Overlapping pair projectors on a graph of six sites and seven bonds

Each site has d states, and Pᵢⱼ projects two sites on the pair state (i,j) = Σₖ|kk⟩/√d. Enclose the lowest eigenvalue E₀ of
  (a) H = −P₁₂ − P₁₃ − P₂₃ − 2P₃₄ − 2P₃₅ − 2P₄₆ − 2P₅₆, with d = 3
  (b) H = −P₁₂ − 2P₁₃ − 2P₂₃ − 3P₃₄ − 3P₃₅ − P₄₆ − P₅₆, with d = 4
  (c) H = −2P₁₂ − 3P₁₃ − 3P₂₃ − 3P₃₄ − 3P₃₅ − 3P₄₆ − 3P₅₆, with d = 3
  (d) H = −2P₁₂ − 3P₁₃ − 3P₂₃ − 3P₃₄ − 3P₃₅ − 2P₄₆ − 2P₅₆, with d = 3

Bounds, including intermediate ones, are rounded outwards (lower ones down, upper ones up). Percentages come from the rounded numbers as printed.

(a) Giving each term its own lowest eigenvalue, E₀ ≥ −11. Two projectors that share a site obey PP′P = P/d², so their ranges overlap by 1/d. Divide each bond's coupling into weights w for its two ends. Around one site, Σ wP is then at most the top eigenvalue of the Gram matrix with diagonal w and other entries √(ww′)/d. That matrix is diagonal plus rank one, so a number λ, no less than any w, is at least that eigenvalue if Σ w/(dλ − (d − 1)w) ≤ 1. Split −H into the left sides of
  (1/2)P₁₂ ≤ 0.5
  (1/2)P₁₂ ≤ 0.5
  P₁₃ + P₂₃ + 2P₃₄ + 2P₃₅ ≤ 3.16, as 1/7.48 + 1/7.48 + 2/5.48 + 2/5.48 ≤ 0.9974
  2P₄₆ + 2P₅₆ ≤ 8/3, as 2/4 + 2/4 = 1
So E₀ ≥ −512/75 ≥ −6.8267.

For an upper bound, take a + b with a = (1,2)(3,4)(5,6), b = (1,2)(3,5)(4,6). Two such products, drawn together, form loops, and overlap by d^(loops − pairs). Pᵢⱼ multiplies that by 1 if i and j are an odd number of steps apart on a loop, by 1/d if an even number, and by 1/d² if on different loops. So
  ⟨a|H|a⟩ = −(5 + 6/9) = −17/3
  ⟨a|b⟩ = 1/3, ⟨a|H|b⟩ = −(1/3)(9 + 2/9) = −83/27
  ⟨b|H|b⟩ = −(5 + 6/9) = −17/3
and ⟨H⟩ = [−17/3 + 2·(−83/27) − 17/3]/[1 + 2·(1/3) + 1] = −59/9 ≤ −6.5555.

Hence −6.8267 ≤ E₀ ≤ −6.5555, a gap of 5.1% of the trial energy's depth below the spectrum's mean (at −11/9). Numerically (uncertified) E₀ ≈ −6.6505, so the lower bound has 65% of the slack.

(b) Term by term, E₀ ≥ −13. Split −H into the left sides of
  (1/2)P₁₂ + (1/2)P₁₃ ≤ 0.625, as 0.5/1 + 0.5/1 = 1
  (1/2)P₁₂ + (1/2)P₂₃ ≤ 0.625, as 0.5/1 + 0.5/1 = 1
  (3/2)P₁₃ + (3/2)P₂₃ + 2P₃₄ + 2P₃₅ ≤ 3.11, as 1.5/7.94 + 1.5/7.94 + 2/6.44 + 2/6.44 ≤ 0.9990
  P₃₄ + P₄₆ ≤ 1.25, as 1/2 + 1/2 = 1
  P₃₅ + P₅₆ ≤ 1.25, as 1/2 + 1/2 = 1
So E₀ ≥ −6.86.

For an upper bound, take a + b with a = (1,2)(3,4)(5,6), b = (1,2)(3,5)(4,6). So
  ⟨a|H|a⟩ = −(5 + 8/16) = −11/2
  ⟨a|b⟩ = 1/4, ⟨a|H|b⟩ = −(1/4)(9 + 4/16) = −37/16
  ⟨b|H|b⟩ = −(5 + 8/16) = −11/2
and ⟨H⟩ = [−11/2 + 2·(−37/16) − 11/2]/[1 + 2·(1/4) + 1] = −25/4 = −6.25.

Hence −6.86 ≤ E₀ ≤ −6.25, a gap of 11% of the trial energy's depth below the spectrum's mean (at −13/16). Numerically E₀ ≈ −6.4657, so the lower bound has 65% of the slack.

(c) Term by term, E₀ ≥ −20. Split −H into the left sides of
  P₁₂ + (1/2)P₁₃ ≤ 1.1, as 1/1.3 + 0.5/2.3 ≤ 0.9867
  P₁₂ + (1/2)P₂₃ ≤ 1.1, as 1/1.3 + 0.5/2.3 ≤ 0.9867
  (5/2)P₁₃ + (5/2)P₂₃ + 3P₃₄ + 3P₃₅ ≤ 5.53, as 2.5/11.59 + 2.5/11.59 + 3/10.59 + 3/10.59 ≤ 0.9980
  3P₄₆ + 3P₅₆ ≤ 4, as 3/6 + 3/6 = 1
So E₀ ≥ −11.73.

For an upper bound, take 2a + 2b + c with a = (1,2)(3,4)(5,6), b = (1,2)(3,5)(4,6), c = (1,3)(2,4)(5,6). So
  ⟨a|H|a⟩ = −(8 + 12/9) = −28/3
  ⟨a|b⟩ = 1/3, ⟨a|H|b⟩ = −(1/3)(14 + 6/9) = −44/9
  ⟨a|c⟩ = 1/3, ⟨a|H|c⟩ = −(1/3)(11 + 3/3 + 6/9) = −38/9
  ⟨b|H|b⟩ = −(8 + 12/9) = −28/3
  ⟨b|c⟩ = 1/9, ⟨b|H|c⟩ = −(1/9)(17 + 3/3) = −2
  ⟨c|H|c⟩ = −(6 + 14/9) = −68/9
and ⟨H⟩ = [4·(−28/3) + 8·(−44/9) + 4·(−38/9) + 4·(−28/3) + 4·(−2) − 68/9]/[4 + 8·(1/3) + 4·(1/3) + 4 + 4·(1/9) + 1] = −1316/121 ≤ −10.8760.

Hence −11.73 ≤ E₀ ≤ −10.8760, a gap of 9.9% of the trial energy's depth below the spectrum's mean (at −20/9). Numerically E₀ ≈ −11.2890, so the lower bound has 52% of the slack.

(d) Term by term, E₀ ≥ −18. Split −H into the left sides of
  P₁₂ + (1/2)P₁₃ ≤ 1.1, as 1/1.3 + 0.5/2.3 ≤ 0.9867
  P₁₂ + (1/2)P₂₃ ≤ 1.1, as 1/1.3 + 0.5/2.3 ≤ 0.9867
  (5/2)P₁₃ + (5/2)P₂₃ + 3P₃₄ + 3P₃₅ ≤ 5.53, as 2.5/11.59 + 2.5/11.59 + 3/10.59 + 3/10.59 ≤ 0.9980
  2P₄₆ + 2P₅₆ ≤ 8/3, as 2/4 + 2/4 = 1
So E₀ ≥ −3119/300 ≥ −10.3967.

For an upper bound, take 2a + 2b + c with a = (1,2)(3,4)(5,6), b = (1,2)(3,5)(4,6), c = (1,3)(2,4)(5,6). So
  ⟨a|H|a⟩ = −(7 + 11/9) = −74/9
  ⟨a|b⟩ = 1/3, ⟨a|H|b⟩ = −(1/3)(12 + 6/9) = −38/9
  ⟨a|c⟩ = 1/3, ⟨a|H|c⟩ = −(1/3)(10 + 3/3 + 5/9) = −104/27
  ⟨b|H|b⟩ = −(7 + 11/9) = −74/9
  ⟨b|c⟩ = 1/9, ⟨b|H|c⟩ = −(1/9)(15 + 3/3) = −16/9
  ⟨c|H|c⟩ = −(5 + 13/9) = −58/9
and ⟨H⟩ = [4·(−74/9) + 8·(−38/9) + 4·(−104/27) + 4·(−74/9) + 4·(−16/9) − 58/9]/[4 + 8·(1/3) + 4·(1/3) + 4 + 4·(1/9) + 1] = −3470/363 ≤ −9.5592.

Hence −10.3967 ≤ E₀ ≤ −9.5592, a gap of 11% of the trial energy's depth below the spectrum's mean (at −2). Numerically E₀ ≈ −9.9607, so the lower bound has 52% of the slack.